Delsarte–Yudin bounds for 6 particles on the sphere S⁴ with the dome-shaped repulsion max(0, 1 − (r/1.7)²)²

N = 6 classical particles lie on the unit sphere in ℝ⁵, and r is the chord between two. The energy E sums max(0, 1 − (r/1.7)²)² over all 15 pairs, and E₀ is its minimum. Particles may coincide.

Bounds, including those on the energy's second difference in N, are rounded outwards (lower ones down, upper ones up). Gaps and the slack on the trial come from the printed bounds.

Write max(0, 1 − (r/1.7)²)² as f(t), with t = x·y = 1 − r²/2. The zonal polynomials of S⁴ are P₁ = t, P₂ = (5t² − 1)/4, P₃ = (7t³ − 3t)/4, P₄ = (21t⁴ − 14t² + 1)/8, P₅ = (33t⁵ − 30t³ + 5t)/8, … By the addition theorem, each structure factor S_k = 1 + (1/3) Σ_pairs P_k(t) is a sum of squares. For h = Σ c_k P_k,
E = 18 c₀ − 3 h(1) + Σ_pairs (f − h) + 3 Σ_(k≥1) c_k S_k,
so E₀ ≥ 18 c₀ − 3 h(1) if h ≤ f and c₁, c₂, … ≥ 0. Numerically f = 0.186 + 0.446 P₁ + 0.345 P₂ + 0.0464 P₃ − 0.0379 P₄ + 0.0166 P₅ + 0.00410 P₆ + … The negative P₄ term rules out h = f.

Linear programs find h, and interval arithmetic proves h ≤ f. The dual optimum (uncertified) gives a particle w partners at each contact point t, and its first negative S_k shows the least degree worth trying next.
degree | t (w) with w ≥ 0.01 | f(t) | lower bound | next S_k ≤ −0.002 (k ≤ 20) | seconds
1 | −0.2 (5) | 0.029 | 0.43120891 | – | 0.05

The best of 300 descents has, numerically, the same distances around every particle. Its pairs lie at t = −1/5 (×15), where f = 0.02875. Its S_k start 0, 0, 1.7, 1.3, 0.52, 0.97. Its verified energy gives 0.43120891 ≤ E₀ ≤ 0.43120892. Relative to the upper bound, the gap is under 0.0001% at degree 1.

A short certificate is exactly
h = 0.07568 + 0.2347 P₁,
with h ≤ f proved on 9 subintervals. It has h(1) = 0.31038 against f(1) = 1, so E₀ ≥ 0.431100. Its slack on the trial is 0.000109. From unrounded values, the S_k supply under 0.1% of that. The table shares out the rest, assigning the trial's pairs to the nearest local minimum of f − h.
t | P₁ | f | h | pairs | share of slack
−0.2 | −0.2 | 0.02875 | 0.02874 | 15 | over 99.9%

The same h gives E₀ ≥ 0.03784N² − 0.15519N for every N.
N | lower | upper
4 | −0.0154 | 0.0359
5 | 0.1700 | 0.1822
6 | 0.431100 | 0.43120892
7 | 0.767 | 1.131
8 | 1.180 | 1.933
A negative bound says less than E₀ ≥ 0, which holds as f ≥ 0.
With the best bounds for 6, this puts E₀(7) − 2E₀(6) + E₀(5) between 0.07 and 0.46.